Is there a gap in a qubit chain with the move 011 ↔ 101 ↔ 110?

Each site of an infinite chain has the states |0⟩, |1⟩, and H = Σhᵢ, where hᵢ acts on 3 consecutive sites as P₁ + P₂, with orthogonal projectors on
P₁: |011⟩ − 2|101⟩ + 2|110⟩
P₂: the span of |001⟩, |010⟩, |111⟩
Bound Δ, the infimum of the positive spectrum over all finite defects and domain walls between zero-energy states.

All bounds are rounded outwards (lower ones down, upper ones up). The percentage width comes from the printed bounds, as does the percentage after “at least”, which is rounded down.

The moves conserve the count N(1). Up to period 3, the repeating pattern on which no term acts is 0.

Upper bounds. H maps a finite defect in such patterns only to other shapes and positions of it, and any positive level among these is at least Δ (z is the Bloch phase per step, tried at ±1). A search of hundreds of defects for low levels gave these examples:
- …000 1 000… cannot move. On it H = 2.
- …000 11 000… and …000 101 000… form a closed class, which travels in steps of 1. On it 9H = [[14+2z+2z⁻¹,−2−4z⁻¹], [−2−4z,31]]. At z = −1 the lowest level is (41 − √457)/18 ≤ 1.09014.

On 4 sites, h₁+h₂ splits the strings on which it acts into connected classes:
0001 (and 2 more with this spectrum): 1
0010 (and 1 more with this spectrum): 2
0011 0101 0110 1010 1100: [[10,−2,2,0,0], [−2,13,−4,0,0], [2,−4,5,−2,2], [0,0,−2,13,−4], [0,0,2,−4,4]]/9, characteristic polynomial (x − 1)(81x⁴ − 324x³ + 401x² − 154x + 16), eigenvalues 0.167, 0.403, 1, 1.60, …
0111 1011 1101 1110: [[10,−2,2,0], [−2,5,−6,2], [2,−6,8,−4], [0,2,−4,13]]/9, characteristic polynomial 81x⁴ − 324x³ + 405x² − 162x + 4, eigenvalues 0.0264, 0.772, 1.23, 1.97

On 5 sites, h₁+h₂+h₃ has these classes:
00001 (and 2 more with this spectrum): 1
00010 (and 3 more with this spectrum): 2
00011 00101 00110 01010 01100 10100 11000: [[10,−2,2,0,0,0,0], [−2,22,−4,0,0,0,0], [2,−4,14,−2,2,0,0], [0,0,−2,22,−4,0,0], [0,0,2,−4,5,−2,2], [0,0,0,0,−2,13,−4], [0,0,0,0,2,−4,4]]/9, characteristic polynomial 729x⁷ − 7290x⁶ + 29169x⁵ − 59760x⁴ + 66524x³ − 39152x² + 10800x − 1024, eigenvalues 0.190, 0.449, 1.02, 1.39, …
the 10 strings connected to 00111: eigenvalues 0.400, 0.513, 1, 1.13, …
01111 10111 11011 11101 11110: [[19,−2,2,0,0], [−2,14,−6,2,0], [2,−6,9,−6,2], [0,2,−6,17,−4], [0,0,2,−4,22]]/9, characteristic polynomial 729x⁵ − 6561x⁴ + 22239x³ − 34803x² + 24176x − 5388, eigenvalues 0.404, 1.37, 1.93, 2.33, …
11111: 3

A short certificate, checked exactly, is M = 0.2{h₁,h₂} + 0.2{h₂,h₃} + 0.6{h₃,h₄} + 0.25{h₁,h₃} + 0.75{h₂,h₄} + {h₁,h₄} + ΣᵢΣ_P aᵢ(P) Pᵢ ≥ 0, where h = ΣP:
projector | a₁, a₂, a₃, a₄ | 1 − Σa
P₁ | 0.15, 0.2, 0.15, −0.17 | 0.67
P₂ | 0.01, 0.18, 0.13, 0.01 | 0.67
The anticommutators have total weight 1 at each distance up to 3, as in H², and farther terms commute and have products ≥ 0. So the translates of M add up to at most H² − 0.67H, and Δ ≥ 0.67.

Lower bounds. Let εₘ be the least nonzero level of m consecutive terms with open ends. Terms more than 2 apart commute, so their products are ≥ 0, and ‖h‖ ≤ 1. Squaring the block and adding its translates, as Knabe did, then gives Δ ≥ (mεₘ − 2²)/(m − 2), which no length below makes positive. More flexibly, a semidefinite program makes Σᵢⱼhᵢhⱼ/(m − |i − j|) − γΣhᵢ/m + Y⊗1 − 1⊗Y ≥ 0 on the block, where Y acts on the excited states of m − 1 terms, within each class of strings that they connect. Over all translates Y cancels and only distant products are missing, so H² ≥ γH and Δ ≥ γ.
m | largest matrix | εₘ ≥ | in the class of | unknowns in Y | γ | seconds
3 | 10 | 0.1900 | 00011 | 30 | fails (≈ −0.13) | 0.02
4 | 20 | 0.1902 | 000011 | 106 | 1.09013 | 0.06
5 | 35 | 0.1902 | 0000011 | – | not run | 0.01
6 | 70 | 0.1902 | 00000011 | – | not run | 0.02
7 | 126 | 0.1902 | 000000011 | – | not run | 0.04
8 | 252 | 0.1902 | 0000000011 | – | not run | 0.1

What mattered at m = 4. Each version of that inequality is limited by a worst block state (uncertified), whose products at distance 0, 1, … add up to about the best γ, in units of its energy. With Y = 0 it has 42, 55, 3, ≈0% of its energy on successive terms, whereas Y forces equal shares.
version | % of its energy in the leading parts of h | products by distance | γ
Y = 0 | P₁: 65, P₂: 35 | 1.000, −1.134, 0.112, 0.001 | none
no products beyond distance 2 | P₂: 65, P₁: 35 | 1.000, −0.564, −0.565 | none
full | P₂: 93, P₁: 7 | 1.000, −0.239, 0.313, 0.016 | 1.09013

So 1.09013 ≤ Δ ≤ 1.09014, a width of under 0.001% of the upper bound. The level ε₈ ≤ 0.1903, with 36, 58, 6, <1, ≈0, ≈0, ≈0, ≈0% of its energy on successive terms, lies at least 82% below Δ: the ends put it inside the bulk gap.